Hydrogen in a hard sphere with an electric field and a magnetic field

In atomic units and without spin, H = ½(p + A)² − 1/r + 0.09z, with A = 0.25(−y, x, 0), in the continuum ball r < 4, with ψ = 0 at its wall. Enclose E, the lowest level with L_z = −2. Levels are counted within that sector.

Bounds are rounded outwards (lower ones and floors down, upper ones up). Gaps come from the printed numbers.

Split off U = 0.09z + 0.03125(x² + y²), which is at least −0.36 in the ball. The rest, including 0.25L_z, separates, and local energies bound its first levels:
level | orbital | at least | with U = −0.36
1 | 3d | 0.1213 | −0.2387
2 | 4f | 0.6430 | 0.2830
3 | 5g | 1.2299 | 0.8699

Try f = r²(4 − r)Y(2, −2), where Y(ℓ, m) are normalized spherical harmonics with Condon–Shortley signs.
  zY(2, −2) = r[(√7/7)Y(3, −2)], and ⟨r⟩ = 14/5.
  (x² + y²)Y(2, −2) = r²[(6/7)Y(2, −2) − (2√3/21)Y(4, −2)], and ⟨r²⟩ = 448/55.
With ⟨½p²⟩ = 9/8 and ⟨1/r⟩ = 3/8, E ≤ 1.125 − 0.375 − 0.5 + 12/55 ≤ 0.4682, and the variance is 0.6749. Temple's bound E ≥ ⟨H⟩ − variance/(ρ − ⟨H⟩) needs a floor ρ under level 2 but above ⟨H⟩, and 0.2830 is too low.

To raise it, replace U by sU − 0.36(1 − s), so that every level rises with s. A floor ρ for one level then stays valid at larger s. There, each negative root of (H − ρ)v = μ(H − ρ)²v in a basis gives a floor ρ + 1/μ for one of the levels below (Lehmann). With 105 polynomials, and each s chosen beforehand from their Ritz values:
s | floor used | new floors, from level 1 | seconds, given the matrices
1 | 0.8699 for level 3 | 0.2778, 0.7905 | 0.04
With ρ = 0.7905 as the floor for level 2, the single function f gives E ≥ 0.46818 − 0.6749/0.3223 ≥ −1.7. Four orthogonal functions, each normalized, do better:
function | row of H | row of H² | coefficient
r²(4 − r)Y(2, −2) | 0.4682, 0.5765, 0.0971, 0 | 0.89406, 3.08238, 0.16552, 0.14531 | 30
r²(4 − r)(r − 14/5)Y(2, −2) | 0.5765, 2.2470, 0.0351, 0.0844 | 3.08238, 12.30613, 0.24658, 0.58197 | −7
r³(4 − r)Y(3, −2) | 0.0971, 0.0351, 1.0673, 0.8378 | 0.16552, 0.24658, 2.81407, 7.69428 | −3
r³(4 − r)(r − 3)Y(3, −2) | 0, 0.0844, 0.8378, 3.4583 | 0.14531, 0.58197, 7.69428, 28.75129 | 1
That mixture has ⟨H⟩ ≈ 280.2048/959 ≈ 0.2922, ⟨H²⟩ ≈ 102.10079/959 ≈ 0.10647 and variance 0.0211, so 0.249 ≤ E ≤ 0.293.

Lehmann's lower bound is Temple's for the best mixture. Here it and Ritz's upper bound use polynomials in r, x, y and z that vanish at the wall, and Δ ≈ 0.513 is the distance to level 2.
degree | functions | Lehmann from 0.2830 | Lehmann from 0.7905 | Ritz | gap/Δ | seconds, given the matrices
3 | 1 | no bound | −1.7 | 0.5 | 4.3 | 0.003
4 | 3 | no bound | 0.253 | 0.289 | 0.070 | 0.003
5 | 6 | −1.4 | 0.2737 | 0.2793 | 0.011 | 0.003
6 | 10 | 0.14 | 0.27719 | 0.27795 | 0.0015 | 0.003
7 | 15 | 0.2696 | 0.277840 | 0.277854 | 2.7e-5 | 0.003
9 | 28 | 0.277821 | 0.27784866 | 0.27784888 | 4.3e-7 | 0.004

The best function has ⟨z⟩ ≈ −0.345 (f has 0) and ⟨x² + y²⟩ ≈ 5.31 (f has 6.98), and its largest weights are 0.9676 on Y(2, −2), 0.0298 on Y(3, −2), 0.0025 on Y(4, −2), 6.9e-5 on Y(5, −2) and 2.6e-6 on Y(6, −2) (uncertified).

Scaling the applied fields:
factor | steps in s | level 2's floor before | after | lower | upper
0.1 | 0 | 1.0570 | 1.0570 | 0.572980 | 0.572981
0.3 | 1 | 0.8850 | 1.0066 | 0.485937 | 0.485938
0.7 | 1 | 0.5410 | 0.8661 | 0.349543 | 0.349544
1 | 1 | 0.2830 | 0.7905 | 0.277848 | 0.277849
1.3 | 2 | 0.0250 | 0.7383 | 0.228993 | 0.228994